Certifying the spin gap of a complete bipartite graph of 2 and 5 sites in the Hubbard model

The seven sites have one orbital each, and the 10 bonds are 2–3, 1–3, 1–4, 1–5, 1–6, 1–7, 2–4, 2–5, 2–6 and 2–7. The Hamiltonian is H = −t Σ hᵢⱼ + Σ εᵢnᵢ + U Σ nᵢ↑nᵢ↓, where hᵢⱼ = Σσ (c†ᵢσ cⱼσ + h.c.) hops along a bond. Here t = 1 and U = 2, so energies are in units of t. The site energy εᵢ is −3 on sites 1 and 2, and 0 elsewhere.

For five electrons in this finite lattice model, E(S) is the lowest energy with total spin S. Which spin lies lowest, and by how much?

Bounds are rounded outwards (lower ones down, upper ones up, after a tiny safety margin that can shift even round values). Gaps and percentages come from the rounded numbers.

The one-electron levels are −5, −3, 0 (four times) and 2, so five free electrons leave an open shell, with one in the four orbitals at 0.

S | multiplets | free electrons | E(S) ≤ (numerical eigenvector)
1/2 | 490 | −16.00 | −13.098
3/2 | 224 | −13.00 | −11.643
5/2 | 21 | −8.00 | −7.999

The trial states suggest Δ = E(3/2) − E(1/2) ≈ 1.455, but a positive lower bound on Δ needs a lower bound on E(3/2) above −13.098. We minimize ⟨H⟩ over moments for which ⟨A†B⟩ is a positive semidefinite matrix, and verify the dual solution in interval arithmetic. The sector enters as ⟨A†Z⟩ = 0 for Z = Σnᵢ − 5 and the total Sᶻ − S and S⁺, which annihilate a multiplet's top state. Moments are averaged over the 240 permutations of the sites that preserve H. Rung 0 draws A and B from 1, cᵢσ, nᵢ, nᵢ↑nᵢ↓, cᵢ↑cᵢ↓ and the spins Sᵢ, and each later rung adds a family, all together with adjoints, spin-rotated images and i ↔ j.

rung | added | moments | seconds | E(1/2) ≥ | E(3/2) ≥ | Δ ≥ | Δ ≤
0 | – | 39 and 39 | 0.08 | −13.404 | −12.404 | 0.694 | 1.761
1 | nᵢ↓cᵢ↑ on the 7 sites | 53 and 53 | 0.2 | −13.126 | −11.674 | 1.424 | 1.483
2 | Sᶻᵢcⱼ↑ + S⁻ᵢcⱼ↓ on the 10 bonds | 89 and 89 | 0.3 | −13.114 | −11.660 | 1.438 | 1.471
3 | Sᶻᵢcₖ↑ + S⁻ᵢcₖ↓ on the 11 pairs i, k two bonds apart | 120 and 120 | 0.6 | −13.102 | −11.649 | 1.449 | 1.459

Rung 0 is the first to prove Δ > 0, and the last bracket is 0.69% as wide as the expected gap. For the other spins, a certified diagonalization gives E(5/2) ≥ −8.001. So the ground state is a doublet, and these bounds put every other spin at least 1.449 higher. Here the sectors are small enough for verified Cholesky factorizations of H − E. With the numerical eigenvectors they give −13.0986 ≤ E(1/2) ≤ −13.0985 and −11.6433 ≤ E(3/2) ≤ −11.6432, so 1.4552 ≤ Δ ≤ 1.4554. The differences of each rung's two lower bounds, 1.452, 1.454 and 1.453 from rung 1 on, are only estimates. At rung 3, a rotation-invariant mixture with only ⟨S²⟩ ≥ 15/4 has 59 moments and gives E(3/2) ≥ −12.443, a loss of 0.794. Keeping Sᶻ = 3/2 but dropping the condition on S⁺ gives −11.649, with no loss at these digits.

Some uncertified moments at rung 3, beside the symmetry-averaged trial states', are:

moment | S = 1/2, optimum | S = 1/2, trial | S = 3/2, optimum | S = 3/2, trial
⟨Sᶻ₁⟩ | −0.004 | −0.004 | 0.255 | 0.255
⟨Sᶻ₃⟩ | 0.102 | 0.102 | 0.198 | 0.198
⟨h₁₃⟩ | 0.608 | 0.608 | 0.588 | 0.588
electrons per orbital at −5.000 | 1.971 | 1.971 | 1.973 | 1.976
electrons per orbital at −3.000 | 1.996 | 1.996 | 1.003 | 1.000
electrons per orbital at 0.000 | 0.252 | 0.252 | 0.503 | 0.503
electrons per orbital at 2.000 | 0.024 | 0.024 | 0.013 | 0.013

For other values of U the first rungs give these lower bounds on Δ.

U | E(1/2) ≤ | E(3/2) ≤ | difference | rung 1 | rung 2 | rung 3
−8 | −30.071 | −19.983 | 10.088 | 9.844 | 10.025 | 10.056
−2 | −19.235 | −14.582 | 4.653 | 4.627 | 4.642 | 4.647
1 | −14.500 | −12.287 | 2.213 | 2.205 | 2.208 | 2.211
4 | −10.710 | −10.597 | 0.113 | −0.045 | 0.047 | 0.093
8 | −9.527 | −9.410 | 0.117 | −0.380 | −0.107 | 0.033
16 | −8.705 | −8.654 | 0.051 | −0.800 | −0.290 | −0.108